Bose–Hubbard model on the rock-salt lattice at filling 1/2

Each site of the infinite rock-salt lattice (simple cubic, with A and B sites alternating) holds any number of bosons, n = b†b. An A site (1/2 of all) has 6 neighbours, and a B site has 6 neighbours.
H = −Σ_⟨ij⟩ K_ij + Σ u_i, with K_ij = b_i†b_j + h.c. and u = 10n(n − 1), to which B sites add 12n.
Bound e, the lowest energy per site at mean density ⟨n⟩ = 1/2.

Bounds and percentage ranges are rounded outwards (lower ends down, upper ends up). Gaps and other percentages come from the printed numbers.

Anderson's bound writes H as a sum of overlapping cluster Hamiltonians h, each at least its lowest level. Single bonds need no chemical potential here. Each h conserves N = Σ n, so small N can be diagonalized (levels at or near the minimum are rounded down, to certified floors). For the tail of large N, h is bounded by a sum of one-site floors, since ±K_ij ≤ n_i + n_j.
A bond, from A to B, has h = −K₁₂ + (1/6)u₁ + (1/6)u₂. On |0, 2⟩, |1, 1⟩, |2, 0⟩ it is [22/3, −√2, 0; −√2, 2, −√2; 0, −√2, 10/3]. For N = 0…2 the lowest levels are 0, −0.4143, 0.876. For whole n the floor is (5/3)n² − (8/3)n ≥ n − 2 on A and (5/3)n² − (2/3)n ≥ n on B, so h ≥ N − 2, which is at least 0 from N = 2 on. So e ≥ 3 × (−0.4143) ≥ −1.243.

For the star of bonds around a B site, let h be u − 2.18n at the centre, plus the mean of u − 2.18n − 6K over its 6 neighbours. For N = 0…8 the lowest levels are 0, −0.922, −1.689, −2.3, −2.742, −2.9922, −2.9926, −1.345, 0.753. For whole n the floor is 10n² − 6.18n ≥ 2n on the centre and (5/3)n² − 3.03n ≥ 2n − 509/150 on each of 6 tips, so h ≥ 2N − 20.36, which is at least −2.36 from N = 9 on. The stars add up to H with u replaced by u − 2.18n, so e ≥ 1.09 + 1/2 × (−2.9926) ≥ −0.407.

Trial states bound e from above. The best Gutzwiller product of one-site states that was found has probabilities P(0), P(1), … ≈ 0.142, 0.835, 0.023, <0.001, … with |⟨b⟩| = 0.54 on A, and 0.883, 0.115, 0.002, <0.001, … with |⟨b⟩| = 0.34 on B. From its unrounded amplitudes, on-site energy 0.9619 and hopping −1.1038 give e ≤ −0.141. Products of clusters of 2 sites, holding 1/6 of the bonds, give −0.160. Those of 4 sites, holding 1/3 of the bonds, give −0.181.

In the table, a cluster's bonds first have equal weights within a class, each with its share of its ends. Then each u, n and bond gets its own weight. The chemical potential is optimized for every entry. Sectors up to the listed N are certified one by one, on symmetric states, which hold the lowest level by Perron–Frobenius. A double star is a bond and every bond that touches it. An asterisk means that the tail's floor is reached, so a higher N could do better. Gaps from the reweighted bounds to −0.181 are relative to T = 1.07, the size of the hopping energy in the cluster product.
clusters | sites | N ≤ | states in the largest sector | e ≥ (equal) | e ≥ (reweighted) | gap | seconds
bonds | 2 | 24 | 25 | −1.243 | −1.243 | 99% | 0.1
4-rings | 4 | 6 | 30 | −0.784 | −0.784 | 56% | 0.05
two 4-rings on one bond | 6, 6 | 8 | 671 | −0.669 | −0.604* | 40% | 1
stars | 7, 7 | 9 | 90 | −0.487 | −0.407 | 21% | 0.4
double stars | 12 | 18 | 75737 | −0.466 | −0.397* | 20% | 60

For the double stars, leaving the weights of n, of u or of the bonds unoptimized gives −0.398, −0.404 or −0.423. With all weights free, also making equivalent sites agree on every P(n) up to n = 4 adds nothing visible. Thus −0.397 ≤ e ≤ −0.181, and the Gutzwiller bound is too high by 3.7% to 24% of T.

With the hopping scaled by s, using reweighted stars:
s | e ≥ | Gutzwiller e ≤ | its largest |⟨b⟩|
1/4 | −0.017 | 0.001 | 0
1/2 | −0.070 | 0.001 | 0
3/4 | −0.182 | 0.001 | 0.02
5/4 | −0.807 | −0.501 | 0.66
3/2 | −1.290 | −0.976 | 0.71
2 | −2.437 | −2.108 | 0.75
As e is concave in s, the true hopping energy at s = 1 is at least (−1.29 + 0.181)/0.5 = −2.218 and at most (−0.181 + 0.07)/0.5 = −0.222.